A Delsarte–Yudin test of the axes through a Reed–Solomon code of length 3 and dimension 2 over GF(5) as a ground state of 1/r⁴ on ℝP¹¹

N = 25 undirected axes in ℝ¹² act as classical particles. Two at an angle θ have the distance r = sin θ. The energy E sums 1/r⁴ over all 300 pairs, and E₀ is its minimum. The candidate is the axes through the values of all polynomials of degree below 2 over GF(5) at 3 fixed points, with each symbol replaced by a vertex of a regular simplex in ℝ⁴ centred at 0 and the whole vector normalized.

Bounds are rounded outwards (lower ones down, upper ones up). Unlike other decimals, differences from a bound (also as percentages) use its printed value.

Words that differ in w places have the inner product 1 − (5/12)w. Any 2 symbols determine a word, so inclusion–exclusion counts its partners as 12 at w = 2, 12 at w = 3. For axes these inner products are squared.

With t = cos²θ, a pair has f(t) = 1/(1 − t)². The zonal polynomials of ℝP¹¹ are P₁ = (12t − 1)/11, P₂ = (224t² − 84t + 3)/143, P₃ = (384t³ − 288t² + 48t − 1)/143, … Decimals are calculated from unrounded values, and then rounded.
t | partners n | f | P₁ | P₂ | P₃
1/36 | 12 | 1296/1225 | −2/33 | 68/11583 | 29/34749
1/16 | 12 | 256/225 | −1/44 | −1/104 | 31/4576
So E/N = ½ Σ n f = 48416/3675. The candidate's structure factors S_k = 1 + Σ n P_k are S₁ = 0, S₂ = 7375/7722, S₃ = 101125/92664, so it's a 1-design. Any configuration's S_k are sums of squares, and for h = Σ c_k P_k,
2E/N = 25c₀ − h(1) + Σ n (f − h) + Σ_(k≥1) c_k S_k.
A bound needs h ≤ f and c₁, c₂, … ≥ 0.

Interpolating f at its own 1/36, 1/36, 1/16, 1/16 gives Newton coefficients 1296/1225, 93312/42875, 755712/214375, 5.04417, and h = 1.247273 + 3.564663 P₁ + 4.285418 P₂ + (402688/214375) P₃. It proves E₀/N ≥ 10.103, and misses the candidate by (c₂S₂ + c₃S₃)/2 ≈ 3.07.

With S₁ = 0 the 24 partners have the mean t = 13/288, so Jensen's inequality suggests a tangent nearby. At t = 1/22, f = 484/441 and f′ = 21296/9261, so the tangent is h = 32912/27783 + (58564/27783) P₁. The slack f − h = (484/9261)(t − 1/22)²(65 − 44t)/(1 − t)² is nonnegative on [0, 1). Hence E₀/N ≥ (25c₀ − h(1))/2 = (25 × 32912/27783 − 484/147)/2, and
13.1613 ≤ E₀/N ≤ 13.1745.

These bounds differ by 0.0132, which is 0.64% of the 2.06 saved over random positions. Of the slack, 50.6% comes from t = 1/36 and 49.4% from t = 1/16. The candidate is not a ground state: numerical descent reaches a verified E/N ≤ 13.1696, which is below the candidate's E/N by 0.00482, or 37% of the gap. So 13.1613 ≤ E₀/N ≤ 13.1696.